Ground-state conditions on ⟨XX + YY⟩ for the spin-1/2 XXZ model in a field on the breathing kagome lattice, J = (0.2, 1), Δ = 0.5, h = 2

Spins 1/2 with Pauli matrices X, Y, Z sit on the infinite breathing kagome lattice. Its 2D cell has three sites (A1 to A3), and A2(1,−1) is A2 shifted by (1,−1) cells. Each cell's six bonds form two symmetry classes:
class 1, J₁ = 0.2: A1–A2, A1–A3, A2–A3 (making triangles)
class 2, J₂ = 1: A1–A2(1,−1), A1–A3(0,−1), A2–A3(−1,0) (making triangles)
H = Σ J (XᵢXⱼ + YᵢYⱼ + Δ ZᵢZⱼ) − h Σ Zᵢ counts each bond once, with Δ = 0.5 and h = 2. Bound t₂, the mean of ⟨XX + YY⟩ over the class-2 bonds, from both sides, for every periodic state that has the least energy per site, e.

Bounds and ranges are rounded outwards (lower ends down, upper ends up), and a tiny safety margin can shift even round values. Widths and percentages come from the printed numbers.

Let t₁, t₂ be the means of ⟨XX + YY⟩ over each class, z₁, z₂ those of ⟨ZZ⟩ over each class and m that of ⟨Z⟩ over the sites. Then e = 0.2 t₁ + t₂ + 0.1 z₁ + 0.5 z₂ − 2m. Averaged over spin rotations about z, a bond has ⟨XX⟩ = ⟨YY⟩ = t/2. A ground state is stationary, ⟨[H, O]⟩ = 0 for any local O. It is also stable, ⟨P†[H, P]⟩ ≥ 0, as no local operator P can lower its energy (Bratteli–Kishimoto–Robinson). Both conditions are linear in the state, so they survive averaging over symmetries.

Call A1 site 0 and its neighbours A2, A3, A3(0,−1), A2(1,−1) sites 1 to 4. Then
  [H, X₀]/2i = −2Y₀ + 0.1 Y₀Z₁ + 0.1 Y₀Z₂ + 0.5 Y₀Z₃ + 0.5 Y₀Z₄ − 0.2 Z₀Y₁ − 0.2 Z₀Y₂ − Z₀Y₃ − Z₀Y₄
  [H, Y₀]/2i = 2X₀ − 0.1 X₀Z₁ − 0.1 X₀Z₂ − 0.5 X₀Z₃ − 0.5 X₀Z₄ + 0.2 Z₀X₁ + 0.2 Z₀X₂ + Z₀X₃ + Z₀X₄
For P = aX₀ + ibY₀, stability reads a²(2m − 0.2 z₁ − z₂ − 0.2 t₁ − t₂) + 2ab(−2 + 1.2 m) + b²(2m − 0.2 z₁ − z₂ − 0.2 t₁ − t₂) ≥ 0 for all real a and b. In particular a = ±b gives 6.4 m − 0.4 z₁ − 2z₂ − 0.4 t₁ − 2t₂ − 4 ≥ 0 and 1.6 m − 0.4 z₁ − 2z₂ − 0.4 t₁ − 2t₂ + 4 ≥ 0.

Any state bounds e from above. These repeat a unit along the given cell vectors, perhaps with commuting or disjoint gates on top, so that interval arithmetic can evaluate them on the infinite lattice.
optimized unit | repeated by | e ≤
three unentangled spins | (1,0) (0,1) | −1.4333
three spins with 6 commuting gates exp(−iθSᶻSᶻ), one a bond, in local axes | (1,0) (0,1) | −1.5108
one 12-site cluster | (2,−2) (1,1) | −1.5325
one 12-site cluster joined by three 3-site gates | (2,−2) (1,1) | −1.5368

The matrix ⟨P†Q⟩ over any list of operators is positive semidefinite in every state. A ground state averaged over symmetries keeps its energy, so entries can be equated under translations and 6 point operations, and many vanish or coincide by spin symmetries and time reversal. Optimizing over the remaining entries, or moments, is a semidefinite program, whose dual certificate is verified in interval arithmetic. The list is centred on A1, with 1 included, and reach is the sum of an operator's sites' distances from the centre, in bonds. This positivity uses X, Y, Z to reach 3 (81); H's own bond strings to reach 4 (54); other Pauli strings on bonds to reach 3 (84); products of spins two steps apart to reach 2 (108). Stability uses X, Y, Z to reach 2 (39); bond strings to reach 2 (54). The equations come from those short products O of two listed operators whose commutator needs no new moment. Each row minimizes and maximizes t₂, and also e where no trial energy is assumed.
row | constraints | moments | equations | t₂ | width, of the possible 4 | e | seconds for t₂
1 | positivity, and e at most the unentangled state's | 1059 | 0 | −0.667 to −0.083 | 15% | ≥ −1.5700 | 2
2 | positivity, and e at most the best trial state's | 1059 | 0 | −0.662 to −0.341 | 8.0% | ≥ −1.5700 | 2
3 | positivity and stationarity, with no trial state | 1059 | 45 | −0.667 to 1.334 | 50% | −1.5698 to 2.6001 | 1
4 | row 3, and stability for P on one site | 1059 | 45 | −0.667 to 0.001 | 17% | −1.5698 to −1.3999 | 2
5 | row 3, and stability for sums of one-site operators | 1059 | 45 | −0.667 to −0.087 | 15% | −1.5698 to −1.4073 | 3
6 | row 5, with bond strings in those sums | 1470 | 81 | −0.666 to −0.273 | 9.8% | −1.5697 to −1.4673 | 6
7 | row 6 without stationarity | 1470 | 0 | −0.667 to −0.273 | 9.9% | −1.5699 to −1.4669 | 6
8 | row 6, and e at most the best trial state's | 1470 | 81 | −0.659 to −0.341 | 8.0% | ≥ −1.5697 | 7
9 | row 8 with longer lists | 3483 | 136 | −0.652 to −0.341 | 7.8% | ≥ −1.5668 | 56

Row 9 takes X, Y, Z to reach 4 (135); H's own bond strings to reach 5 (102); three-spin products to reach 2 (162) for positivity and X, Y, Z to reach 3 (81) for stability. The trial energy alone (row 2) leaves a window of 0.321, stability and stationarity alone (row 6) leave 0.393, and together (row 8) they leave 0.318. With no wavefunction at all, the conditions prove e ≤ −1.4673, which beats the unentangled state but not the best one.

The rows' certificates aren't printed. Row 9 gives the best lower bound on e, and a trial state the best upper one. So −1.5668 ≤ e ≤ −1.5368, which is 0.1035 to 0.1335 below the unentangled state's −1.4333. Diagonalizing 12 sites with periods (2,−2) (1,1) gives an uncertified −1.5666.
The result is −0.652 ≤ t₂ ≤ −0.341, from row 9. The unentangled state has −0.153, which is ruled out, and the best trial state has −0.494. Row 8 also bounds other symmetry-averaged means:
mean | proved range
t₁ | −0.416 to −0.174
z₁ | −0.123 to 0.317
z₂ | −0.317 to 0.317
XX on A1–A2(1,0) (2 steps apart) | −0.135 to 0.280
XX on A1–A1(0,1) (2 steps apart) | −0.136 to 0.279
XX on A1–A1(1,0) (3 steps apart) | −0.401 to 0.325

At other fields, row 6 needs no trial state to give:
h | t₂ | e | width of e's range, relative to its lower end
0.5 | −0.667 to −0.590 | −1.0452 to −0.9169 | 12%
1 | −0.667 to −0.583 | −1.2083 to −1.1008 | 8.9%
1.5 | −0.667 to −0.517 | −1.3766 to −1.2806 | 7.0%
2.5 | −0.001 to 0.001 | −1.9001 to −1.8999 | 0.011%
3 | −0.001 to 0.001 | −2.4001 to −2.3999 | 0.0083%
4 | −0.001 to 0.001 | −3.4001 to −3.3999 | 0.0059%